A lower bound from overlapping impurity models for a 16-site piece of the square lattice in the Hubbard model

The sites, with one orbital each, lie on a square grid:

 1   2   3   4
 5       6   7   8
 9  10      11  12
13  14  15  16

The 19 nearest-neighbour bonds are 1–2–3–4, 6–7–8, 9–10, 11–12, 13–14–15–16, 1–5, 3–6, 4–7, 5–9, 7–11, 8–12, 9–13, 10–14 and 11–16. The Hamiltonian is H = −t Σ hᵢⱼ + U Σ nᵢ↑nᵢ↓, where hᵢⱼ = Σσ (c†ᵢσ cⱼσ + h.c.) hops along a bond. Here t = 1 and U = 2, so energies are in units of t.

We bound E₀, the lowest energy of this finite lattice model with eight electrons, by writing H as small impurity models plus free electrons.

Bounds are rounded outwards (lower ones down, upper ones up). Gaps and their percentages come from the printed numbers.

The one-electron levels are ±2.569, ±2.286, ±1.884, ±1.339, ±1.223, ±0.544, ±0.203 and 0 (twice), so eight free electrons close a shell below a gap of 0.116. The best determinant found, with Sᶻ = 1, gives −14.172 and a matrix-product state of bond dimension 320 gives E₀ ≤ −14.556. The difference, 0.384, serves as the correlation energy.

Let P be the spin-summed density matrix of free electrons at a temperature τ. For τ = 2, the best of seven tried for single sites, the chemical potential is −2.48 and the occupations, each rounded from its full value, are 1.02, 0.95, 0.85, 0.72, 0.70, 0.55, 0.49, 0.45 (×2), 0.41, 0.36, 0.27, 0.26, 0.20, 0.17 and 0.15. In P, site i is tied to just one other orbital, its bath fᵢ ∝ Σ Pᵢⱼcⱼ over j ≠ i. Since 2n↑n↓ = (n − 1)² + (n − 1), we take from H, for each site, the two-orbital piece (nᵢ − 1)² − vΣσ(c†ᵢσfᵢσ + h.c.) + a(nᵢ − 1) + b(Σσ f†ᵢσfᵢσ − 1), with fᵢ normalized. What remains has no interaction, and the lowest energies of all the parts add up to a lower bound, although the fᵢ overlap. A piece's lowest energy is taken over all electron numbers. Below, fᵢ is row i of 100P, rounded and without its smallest entries, for the first of the equivalent sites; v, a and b are tuned; and the slack is the piece's mean in the symmetry-averaged trial state less its bound.

sites | fᵢ ∝ | v | a | b | energy ≥ | slack
1 | 17c₂ + 17c₅ + 2c₃ + 2c₉ | 0.58 | 1.5 | 0.34 | −1.0069 | 0.047
2 | 17c₁ + 17c₃ + 2c₄ + 2c₅ + 2c₆ | 0.54 | 1.54 | 0.3 | −0.9750 | 0.044
3 | 17c₂ + 17c₄ + 17c₆ + 4c₇ + 2c₁ | 0.63 | 1.34 | 0.41 | −1.0072 | 0.057
4, 6 | 17c₃ + 17c₇ + 4c₆ + 2c₂ + 2c₈ + 2c₁₁ | 0.39 | 1.42 | 0.2 | −0.7165 | 0.036
5 | 17c₁ + 17c₉ + 2c₂ + 2c₁₀ + 2c₁₃ | 0.54 | 1.45 | 0.32 | −0.9289 | 0.050
7 | 17c₄ + 17c₆ + 17c₈ + 17c₁₁ + 4c₃ + 4c₁₂ + 2c₁₆ | 0.82 | 1.6 | 0.55 | −1.3954 | 0.035
8 | 17c₇ + 17c₁₂ + 4c₁₁ + 2c₄ + 2c₆ | 0.3 | 1.3 | 0.15 | −0.5349 | 0.041
9 | 17c₅ + 17c₁₀ + 17c₁₃ + 4c₁₄ + 2c₁ | 0.66 | 1.42 | 0.43 | −1.0851 | 0.044
10, 13 | 17c₉ + 17c₁₄ + 4c₁₃ + 2c₅ + 2c₁₅ | 0.64 | 1.79 | 0.34 | −1.2481 | 0.025
11 | 17c₇ + 17c₁₂ + 17c₁₆ + 4c₈ + 2c₄ + 2c₆ + 2c₁₅ | 0.53 | 1.34 | 0.32 | −0.8621 | 0.051
12 | 17c₈ + 17c₁₁ + 4c₇ + 2c₁₆ | 0.36 | 1.3 | 0.2 | −0.6135 | 0.049
14 | 17c₁₀ + 17c₁₃ + 17c₁₅ + 4c₉ + 2c₁₆ | 0.65 | 1.41 | 0.42 | −1.0651 | 0.040
15 | 17c₁₄ + 17c₁₆ + 2c₁₀ + 2c₁₁ + 2c₁₃ | 0.42 | 1.37 | 0.23 | −0.7258 | 0.051
16 | 17c₁₁ + 17c₁₅ + 2c₇ + 2c₁₂ + 2c₁₄ | 0.33 | 1.31 | 0.17 | −0.5778 | 0.052

The 16 pieces add up to at least −14.7069. H's one-body matrix less theirs has eigenvalues e = −3.103, −2.791, −2.473, −2.104, −2.101, −2.008, −1.811, −1.746, −1.660, −1.576, −1.552, −1.432, −1.363, −1.011, −0.915 and −0.575, and the remainder is Σ e(n − 1) over those orbitals, plus (U/2)(8 − 16) = −8. With 8 electrons Σ e(n − 1) is at least 7.278, so E₀ ≥ −8 + 7.278 − 14.7069 = −15.4289. The 16 pieces' slacks add up to 0.683, which is 78% of the 0.8729 between this and the upper bound. The pieces take so much hopping that the gap at the Fermi level shrinks from 0.116 to almost nothing in the remainder.

With P unrounded, τ sets how far the baths reach. A piece can also be a bond with its baths (orthogonalized to it and each other), any one-body terms and tuned shares of U. Each bound is found and verified in about 0.4 s for sites and 1.6 s for bonds, and gaps are shares of the correlation energy.

τ | neighbours' share of Σ Pᵢⱼ², i ≠ j | E₀ ≥ from 16 sites | gap | E₀ ≥ from 19 bonds | gap
0.1 | 69% | −15.481 | 241% | −15.182 | 163%
0.2 | 70% | −15.422 | 226% | −15.208 | 170%
0.3 | 73% | −15.393 | 218% | −15.190 | 165%
0.5 | 79% | −15.401 | 220% | −15.153 | 155%
0.7 | 84% | −15.408 | 222% | −15.141 | 152%
1 | 90% | −15.403 | 221% | −15.142 | 153%
2 | 97% | −15.384 | 216% | −15.170 | 160%

Without baths, the bounds and gaps are −16.157 (417%) for sites, −16.090 (399%) for bonds, −15.564 (263%) for triples and −15.232 (176%) for connected sets of four. At best, −15.141 ≤ E₀ ≤ −14.556. At other U, the best of those temperatures give:

U | best determinant | E₀ ≤ | τ | E₀ ≥ from sites | gap | τ | E₀ ≥ from bonds | gap
0.5 | −15.6225 | −15.6578 | 0.1 | −15.8958 | 674% | 0.5 | −15.8238 | 470%
1 | −15.104 | −15.229 | 0.2 | −15.717 | 390% | 0.7 | −15.570 | 273%
4 | −12.430 | −13.690 | 2 | −14.853 | 92% | 1 | −14.581 | 71%
8 | −10.592 | −12.808 | 2 | −14.365 | 70% | 2 | −14.018 | 55%